Building Bazley's bound for ¹Σ⁺, ³Σ⁺ and ³Π in LiHeH⁴⁺ (line with spacings R and 2R, R = 1.25 bohr)

Two electrons move in the continuum around fixed nuclei: He, Li and H lie on a line in that order, with spacings R and 2R, where R = 1.25. In atomic units Ĥ = h₁ + h₂ + 1/r₁₂, with h = −∇²/2 − 2/r_He − 3/r_Li − 1/r_H. Energies omit the nuclear repulsion, 6/1.25 + 3/2.5 + 2/3.75 ≈ 6.533. The point group is C∞v, of whose rotations about the z axis only multiples of 45° are used to sort the states. In each of the sectors ¹Σ⁺ (totally symmetric), ³Σ⁺ and ³Π (transforming like x), the levels are E₀ ≤ E₁ ≤ …, with each multiplet counted once. Which configurations carry the lower bound on E₀?

Bounds are rounded outwards (lower ones down, upper ones up). Gaps and percentages come from the printed numbers.

The states of h below −0.86 are counted by the eigenvalues above 1 of its Birman–Schwinger kernel. Expanding that in 1950 Sturmians, with a bound on the rest, shows that eigenvalue number 31 is at most 0.975, so there are only 30: 10×σ + 6×π + 3×δ + φ. Gaussian orbitals |i⟩ approximate those, and 4×σ + 2×π more, marked °, allow for correlation. Bounds on their residuals prove h ≥ Σ eᵢ|i⟩⟨i| − 0.86(1 − P), where P projects on all 38. These are the main ones used below, with their radius about the centre of charge, their mean inverse distance from each kind of centre (which shows where they sit) and their e:

orbital | √⟨r²⟩ | ⟨1/r_He⟩ | ⟨1/r_Li⟩ | ⟨1/r_H⟩ | e
1σ | 0.612 | 0.90 | 2.90 | 0.39 | −6.568
2σ | 1.35 | 2.10 | 1.06 | 0.29 | −4.319
1π | 1.45 | 0.73 | 0.90 | 0.34 | −2.753
3σ | 1.86 | 0.44 | 0.80 | 0.69 | −2.581
4σ | 2.2 | 0.61 | 0.61 | 0.60 | −2.073
5σ | 2.5 | 0.71 | 0.65 | 0.38 | −1.839
2π | 2.2 | 0.58 | 0.56 | 0.38 | −1.779
6σ | 2.8 | 0.53 | 0.55 | 0.66 | −1.624
3π | 3.0 | 0.40 | 0.49 | 0.31 | −1.467
9σ | 4.4 | 0.38 | 0.35 | 0.22 | −1.031
10σ | 5.0 | 0.26 | 0.31 | 0.33 | −0.921
6π | 5.1 | 0.26 | 0.30 | 0.22 | −0.896
12σ° | 2.2 | 1.25 | 1.24 | 0.77 | −0.393
8π° | 2.3 | 0.63 | 1.44 | 0.34 | −0.055
14σ° | 2.3 | 0.87 | 2.39 | 0.44 | 0.071

Without repulsion a configuration has its bare energy, the sum of its e. A state with an electron outside P is only known to lie above −6.568 − 0.86 = −7.428, a ceiling on every bound from these orbitals. Bazley's projection restores part of the repulsion: by Cauchy–Schwarz, 1/r₁₂ is at least the operator that is (Q r₁₂ Q)⁻¹ on a set Q of configurations and 0 elsewhere, so that replacement lowers every level. A bound is set either by an eigenvalue of the matrix inside Q or by something left outside. Q starts from the lowest configuration. Each later step adds the lowest one outside if that holds the bound down, and otherwise the one that gains most at that step. The first few give a certificate: with their bare energies D on a diagonal and a rounded matrix M ≥ Q r₁₂ Q, completing squares in D + M⁻¹ − x leaves as many negative ones as there are eigenvalues below x. That is done with the exact M⁻¹ and shown rounded, without terms under 0.0005, and rounding M and x can leave it a little below the table's row for the same configurations. The conclusions use each table's last row, and not these short certificates.

¹Σ⁺ has 14·15/2 (σ⊗σ) + 8·9/2 (π⊗π) + 3·4/2 (δ⊗δ) + 1·2/2 (φ⊗φ) = 148 configurations. From above, 256 correlated Gaussians give −11.4998, which leaves 1.6362 to recover from bare (1σ)².

added to Q | its bare energy | bound set by | E₀ ≥ | recovered
(1σ)² | −6.568 − 6.568 = −13.136 | Q's matrix | −11.823 | 80.2%
1σ 2σ | −6.568 − 4.319 = −10.887 | Q's matrix | −11.797 | 81.8%
1σ 3σ | −6.568 − 2.581 = −9.149 | Q's matrix | −11.774 | 83.2%
1σ 14σ° | −6.568 + 0.071 = −6.497 | Q's matrix | −11.759 | 84.2%
1σ 6σ | −6.568 − 1.624 = −8.192 | Q's matrix | −11.744 | 85.1%
1σ 10σ | −6.568 − 0.921 = −7.489 | Q's matrix | −11.732 | 85.8%
(2σ)² | −4.319 − 4.319 = −8.638 | Q's matrix | −11.725 | 86.2%
all 148 |  | Q's matrix | −11.620 | 92.7%

For the first three, with x = −11.775:

rows of M | rows of M⁻¹, to four decimals | diagonal of D + M⁻¹ − x
0.762  −0.184  −0.176 | 1.3909  0.2042  0.1269 | 0.0299
−0.184  1.218  0.057 | 0.2042  0.8522  −0.0069 | 1.7402
−0.176  0.057  1.838 | 0.1269  −0.0069  0.5564 | 3.1824

The quadratic form is about 3.182(v₃ + 0.040v₁ − 0.002v₂)² + 1.740(v₂ + 0.117v₁)² + 0.0009v₁². Outside Q nothing is below 1σ 4σ at −8.641, so E₀ ≥ −11.775, against the table's −11.774.

³Σ⁺ has 14·13/2 (σ⊗σ) + 8·7/2 (π⊗π) + 3·2/2 (δ⊗δ) = 122 configurations. From above, 256 correlated Gaussians give −10.1017, which leaves 0.7853 to recover from bare 1σ 2σ.

added to Q | its bare energy | bound set by | E₀ ≥ | recovered
1σ 2σ | −6.568 − 4.319 = −10.887 | Q's matrix | −10.180 | 90.0%
1σ 5σ | −6.568 − 1.839 = −8.407 | Q's matrix | −10.170 | 91.3%
2σ 3σ | −4.319 − 2.581 = −6.900 | Q's matrix | −10.164 | 92.1%
2σ 5σ | −4.319 − 1.839 = −6.158 | Q's matrix | −10.159 | 92.7%
2σ 12σ° | −4.319 − 0.393 = −4.712 | Q's matrix | −10.155 | 93.2%
1σ 14σ° | −6.568 + 0.071 = −6.497 | Q's matrix | −10.152 | 93.6%
1σ 9σ | −6.568 − 1.031 = −7.599 | Q's matrix | −10.150 | 93.8%
all 122 |  | Q's matrix | −10.117 | 98.1%

For the first three, with x = −10.165:

rows of M | rows of M⁻¹, to four decimals | diagonal of D + M⁻¹ − x
1.415  −0.239  −0.190 | 0.7261  0.0739  0.0515 | 0.0041
−0.239  2.301  0.068 | 0.0739  0.4425  −0.0062 | 2.2005
−0.190  0.068  2.581 | 0.0515  −0.0062  0.3914 | 3.6564

The quadratic form is about 3.656(v₃ + 0.014v₁ − 0.002v₂)² + 2.200(v₂ + 0.034v₁)² + 0.0009v₁². Outside Q nothing is below 1σ 3σ at −9.149, so E₀ ≥ −10.165, against the table's −10.164.

³Π has 14·8 (σ⊗π) + 8·3 (π⊗δ) + 3·1 (δ⊗φ) = 139 configurations. From above, 256 correlated Gaussians give −8.5719, which leaves 0.7491 to recover from bare 1σ 1π.

added to Q | its bare energy | bound set by | E₀ ≥ | recovered
1σ 1π | −6.568 − 2.753 = −9.321 | Q's matrix | −8.653 | 89.2%
1σ 3π | −6.568 − 1.467 = −8.035 | Q's matrix | −8.637 | 91.3%
1σ 8π° | −6.568 − 0.055 = −6.623 | Q's matrix | −8.631 | 92.1%
1σ 6π | −6.568 − 0.896 = −7.464 | Q's matrix | −8.623 | 93.2%
1π 3σ | −2.753 − 2.581 = −5.334 | Q's matrix | −8.618 | 93.8%
1π 4σ | −2.753 − 2.073 = −4.826 | Q's matrix | −8.616 | 94.1%
2σ 2π | −4.319 − 1.779 = −6.098 | Q's matrix | −8.614 | 94.4%
all 139 |  | Q's matrix | −8.591 | 97.5%

For the first three, with x = −8.632:

rows of M | rows of M⁻¹, to four decimals | diagonal of D + M⁻¹ − x
1.498  −0.399  −0.139 | 0.7038  0.1085  0.0789 | 0.0148
−0.399  2.873  −0.392 | 0.1085  0.3756  0.0912 | 0.9726
−0.139  −0.392  1.780 | 0.0789  0.0912  0.5880 | 2.5970

The quadratic form is about 2.597(v₃ + 0.030v₁ + 0.035v₂)² + 0.969(v₂ + 0.109v₁)² + 0.0008v₁². Outside Q nothing is below 1σ 2π at −8.347, so E₀ ≥ −8.632, against the table's −8.631.

Taking out of the full Q every configuration with an orbital of one symmetry lowers the bounds by:

orbitals | ¹Σ⁺ | ³Σ⁺ | ³Π
σ | 1.516 (to bare (1σ)²) | 0.770 (to bare 1σ 2σ) | 0.730 (to bare 1σ 1π)
π | 0.036 | 0.005 | 0.730 (to bare 1σ 1π)
δ | under 0.001 | under 0.001 | 0.003
φ | under 0.001 | unused | under 0.001

The full bounds took 18 s. In the vector that attains each (uncertified), the slack comes from the projected repulsion and from replacing h by e. Those two parts reach from the unrounded bound up to that vector's own true energy, and so need not add up to the gap to the Gaussians' upper bound. That gap is also given relative to the ionization energy (the ion's ground energy, from a separate trial function, less this level's upper bound: −6.563 + 11.499 = 4.936 for ¹Σ⁺, −6.563 + 10.101 = 3.538 for ³Σ⁺, −6.563 + 8.571 = 2.008 for ³Π).

sector | leading weights | true − projected repulsion | ⟨h₁ + h₂⟩ − bare | gap
¹Σ⁺ | (1σ)² 0.967, 1σ 2σ 0.022, 1σ 3σ 0.0046 | 1.5354 − 1.4118 = 0.1236 | 0.0138 | 0.1202 (2.4%)
³Σ⁺ | 1σ 2σ 0.995, 1σ 5σ 0.0022, 2σ 3σ 0.00049 | 0.7629 − 0.7542 = 0.0087 | 0.0072 | 0.0153 (0.43%)
³Π | 1σ 1π 0.975, 1σ 3π 0.019, 1σ 8π° 0.0015 | 0.7059 − 0.6919 = 0.0140 | 0.0080 | 0.0191 (0.95%)